Three electrons on a sphere around a monopole

Three electrons move on a continuous sphere of radius R = 3 bohr, pierced evenly by one flux quantum (all Landau levels, no Zeeman term). In units of R and ħ²/mR², and with kinetic momenta π, H = Σ½πᵢ² + ΣV over three pairs, with V = 3/r along the chord r. E is the lowest level with S = 3/2, L = 3/2.

Bounds are rounded outwards (lower ones down, upper ones up); a tiny safety margin can shift even round values. Gaps come from the printed numbers.

Shells l = 1/2, 3/2, 5/2, 7/2, … have energies 0.25, 1.75, 4.25, 7.75, … This symmetry first occurs in the configuration (1/2)²(3/2), and has 1, 1, 1, 2, 1, 1, 1, … multiplets at kinetic energies 2.25, 3.75, 5.25, 6.25, 7.75, 8.75, 9.75, … So r ≤ 2 gives E ≥ 2.25 + 3 × 1.5 = 6.75.

In Legendre polynomials 1/r = ΣPₖ and r = 4/3 − (4/5)P₁ − (4/21)P₂ − … By exchange symmetry and angular momentum J, that state and the first of some other symmetries have these numbers of pairs.
pair | J | ⟨1/r⟩ = ⟨P₀⟩ + ⟨P₁⟩ + … | ⟨r⟩ | S = 3/2, L = 3/2 | S = 1/2, L = 5/2 | S = 1/2, L = 1/2
(1/2)², antisymmetric | 0 | 1 − 1/3 = 2/3 | 8/5 | 1 | 0 | 3/2
(1/2)², symmetric | 1 | 1 + 1/9 = 10/9 | 56/45 | 0 | 1 | 3/2
(1/2)(3/2), antisymmetric | 1 | 1 + 0 − 1/5 = 4/5 | 48/35 | 3/4 | 0 | 0
(1/2)(3/2), antisymmetric | 2 | 1 − 4/15 − 1/25 = 52/75 | 272/175 | 5/4 | 3/2 | 0
(1/2)(3/2), symmetric | 2 | 1 + 2/5 + 1/25 = 36/25 | 176/175 | 0 | 1/2 | 0
For S = 3/2, L = 3/2, first order is 2.25 + 3 × (0.6667 + 0.6000 + 0.8667), so E ≤ 8.651. Bazley's V ≥ Π(ΠV⁻¹Π)⁻¹Π, with Π projecting on this configuration, puts 1/⟨r⟩ for ⟨1/r⟩, giving 2.25 + 3 × (0.6250 + 0.5469 + 0.8042) ≈ 8.178, but the untouched levels start at 3.75, so only that much is proved.

Projecting V + c on all products under a kinetic cut leaves the others above cut − 3c. For example 1/(V + 12.9) ≈ 0.0642 − 0.00901P₁ − 0.00674P₂ − 0.00528P₃ − … Against Rayleigh–Ritz there, relative to the Coulomb shift 6.18:
cut | multiplets | c | lower | upper | gap | time
5.25 | 2 | 0 | 5.250 | 8.622 | 55% | 10 ms
7.75 | 5 | 0 | 7.750 | 8.471 | 12% | 20 ms
12.25 | 11 | 1.2 | 8.412 | 8.442 | 0.49% | 30 ms
18.25 | 23 | 3.2 | 8.4239 | 8.4320 | 0.13% | 90 ms
29.75 | 50 | 7.1 | 8.4272 | 8.4302 | 0.049% | 0.33 s
47.25 | 105 | 12.9 | 8.4284 | 8.4296 | 0.019% | 2.3 s
At the last cut c = 0 would give 8.4271. Altogether 8.4284 ≤ E ≤ 8.4296. In the trial state's main configurations, the projected (and trial) state has weight 0.958 (0.958) in (1/2)²(3/2), 0.022 (0.022) in (1/2)(3/2)(5/2), 0.009 (0.009) in (1/2)(3/2)², 0.007 (0.007) in (3/2)³ and 0.001 (0.001) in (3/2)(5/2)², and its pairs average P₁ ≈ −0.296 (−0.296), P₂ ≈ −0.062 (−0.062) and P₃ ≈ 0.025 (0.025).

The same method encloses those other symmetries' lowest levels.
symmetry | first in | first order | lowest level | against E
S = 1/2, L = 5/2 | (1/2)²(3/2) | 2.25 + 3 × (1.1111 + 1.0400 + 0.7200) ≈ 10.863 | [9.206, 9.226] | 0.7764 to 0.7976 above
S = 1/2, L = 1/2 | (1/2)³ | 0.75 + 3 × (1.0000 + 1.6667) ≈ 8.750 | [7.459, 7.476] | 0.9524 to 0.9706 below